Bottom of the lowest band, from local energies, in a body-centred orthorhombic lattice with space group I2₁2₁2₁

A particle in the infinite continuum has H = −∇² + V, where

V = −0.8 C₁ + 0.6 C₂ + 0.5 C₃
C₁ = cos x sin z
C₂ = sin y cos z
C₃ = sin x cos y

The coordinates are the phases bᵢ·r of the conventional cell's reciprocal basis, so ∇² = ∂x² + 1.5∂y² + 0.5∂z², with energies in units of ħ²b₁²/2m. Reciprocal vectors G = (h, j, l) have integer entries with h + j + l even, and |G|² = h² + 1.5j² + 0.5l². Bound the least energy E₀, which is measured from V's mean.

Bounds are rounded outwards (lower ones down, upper ones up). Percentages come from the printed numbers.

Term by term V ≥ −(0.8×1 + 0.6×1 + 0.5×1) = −1.9, and subdividing the cell proves V ≥ v = −1.01. To improve on E₀ ≥ −1.01, write H = (∇ + ∇S)†·(∇ + ∇S) + ε, with S real and periodic. Here ε = V + ∇²S − |∇S|² is the local energy of exp(−S). The first term is nonnegative and annihilates exp(−S), so min ε ≤ E₀ ≤ max ε (Barta).

Build S from C₁, C₂ and C₃. Each symmetrized wave C below has −∇²C = tC, so its coefficient in ∇Cᵢ·∇Cⱼ is that in CᵢCⱼ times (tᵢ + tⱼ − t)/2.

wave | t | size at most
C₁ | 1.5 | 1
C₂ | 2 | 1
C₃ | 2.5 | 1
C₄ = cos 2z | 2 | 1
C₅ = cos 2x | 4 | 1
C₆ = cos x sin y sin 2z | 4.5 | 1
C₇ = sin 2x cos y sin z | 6 | 1
C₈ = cos 2x cos 2z | 6 | 1
C₉ = cos 2y | 6 | 1
C₁₀ = sin x sin 2y cos z | 7.5 | 1
C₁₁ = cos 2y cos 2z | 8 | 1
C₁₂ = cos 2x cos 2y | 10 | 1

C₁² = 1/4 − (1/4) C₄ + (1/4) C₅ − (1/4) C₈, so |∇C₁|² = 3/8 − (1/8) C₄ − (1/8) C₅ + (3/8) C₈
C₁C₂ = (1/2) C₆, so ∇C₁·∇C₂ = −(1/4) C₆
C₁C₃ = (1/2) C₇, so ∇C₁·∇C₃ = −(1/2) C₇
C₂² = 1/4 + (1/4) C₄ − (1/4) C₉ − (1/4) C₁₁, so |∇C₂|² = 1/2 + (1/4) C₄ + (1/4) C₉ + (1/2) C₁₁
C₂C₃ = (1/2) C₁₀, so ∇C₂·∇C₃ = −(3/4) C₁₀
C₃² = 1/4 − (1/4) C₅ + (1/4) C₉ − (1/4) C₁₂, so |∇C₃|² = 5/8 − (1/8) C₅ − (1/8) C₉ + (5/8) C₁₂

For S = s₁C₁ + s₂C₂ + s₃C₃, ε has mean −0.375 s₁² − 0.5 s₂² − 0.625 s₃², and its terms include C₁ times −0.8 − 1.5 s₁, C₂ times 0.6 − 2 s₂ and C₃ times 0.5 − 2.5 s₃.

The coefficients −8/15, 0.3 and 0.2 would make ∇²S cancel V. Tuned for a term-by-term estimate, S = −0.53 C₁ + 0.3 C₂ + 0.2 C₃ gives
ε = −0.1753375 − 0.005 C₁ + 0.0126125 C₄ + 0.0401125 C₅ − 0.0795 C₆ − 0.106 C₇ − 0.1053375 C₈ − 0.0175 C₉ + 0.09 C₁₀ − 0.045 C₁₁ − 0.025 C₁₂.
The waves add up to at most 0.5261 in size, so E₀ ≥ −0.702.

Tuned for the true minimum, S = −0.4 C₁ + 0.25 C₂ + 0.16 C₃ gives
ε = −0.10725 − 0.2 C₁ + 0.1 C₂ + 0.1 C₃ + 0.004375 C₄ + 0.0232 C₅ − 0.05 C₆ − 0.064 C₇ − 0.06 C₈ − 0.012425 C₉ + 0.06 C₁₀ − 0.03125 C₁₁ − 0.016 C₁₂.
At (π/2, π, π/2), ε ≈ −0.260, and subdivision proves −0.287 ≤ ε ≤ 0.23 everywhere.

Since min ε is concave in S, it can be maximized numerically, and then proved by subdivision. The listed waves join S in order of their terms' sizes in the last ε above. The shortfall is measured from the upper end of −0.16582 ≤ E₀ ≤ −0.16581, which Ritz's method and a Schur complement give in 584 fully symmetric functions (the ground state is positive, so it has that symmetry).

waves in S | rounded coefficients of C₁, C₂, C₃ | E₀ ≥ | relative shortfall | time
C₁, C₂ and C₃ | −0.40, 0.25, 0.16 | −0.287 | 73% | 0.1 s
+ C₇, C₈ | −0.44, 0.26, 0.17 | −0.236 | 42% | 0.2 s
+ C₆, C₁₀, C₁₁ | −0.49, 0.28, 0.19 | −0.213 | 28% | 0.5 s
+ C₄, C₅, C₉, C₁₂ | −0.49, 0.28, 0.19 | −0.185 | 12% | 2.6 s
+ 12 more from the previous row's ε | −0.51, 0.29, 0.19 | −0.1754 | 5.8% | 0.9 s
+ 24 more from the previous row's ε | −0.51, 0.29, 0.19 | −0.1699 | 2.5% | 1.8 s

The dual of the first row minimizes the energy over densities subject only to the uncertainty relation ⟨−∇²⟩ ≥ (9/16) ⟨C₁⟩²/⟨3/8 − (1/8) C₄ − (1/8) C₅ + (3/8) C₈⟩ and those for other mixtures of C₁, C₂ and C₃. These means are uncertified:

mean of | relaxed density | ground state
C₁ | 0.41 | 0.24
C₂ | −0.11 | −0.13
C₃ | −0.14 | −0.09
−∇² | 0.18 | 0.15

Second-order perturbation theory gives −0.8²×(1/4)/1.5 − 0.6²×(1/4)/2 − 0.5²×(1/4)/2.5 ≈ −0.17667, which is provably too low, by about 6.5% of |E₀|.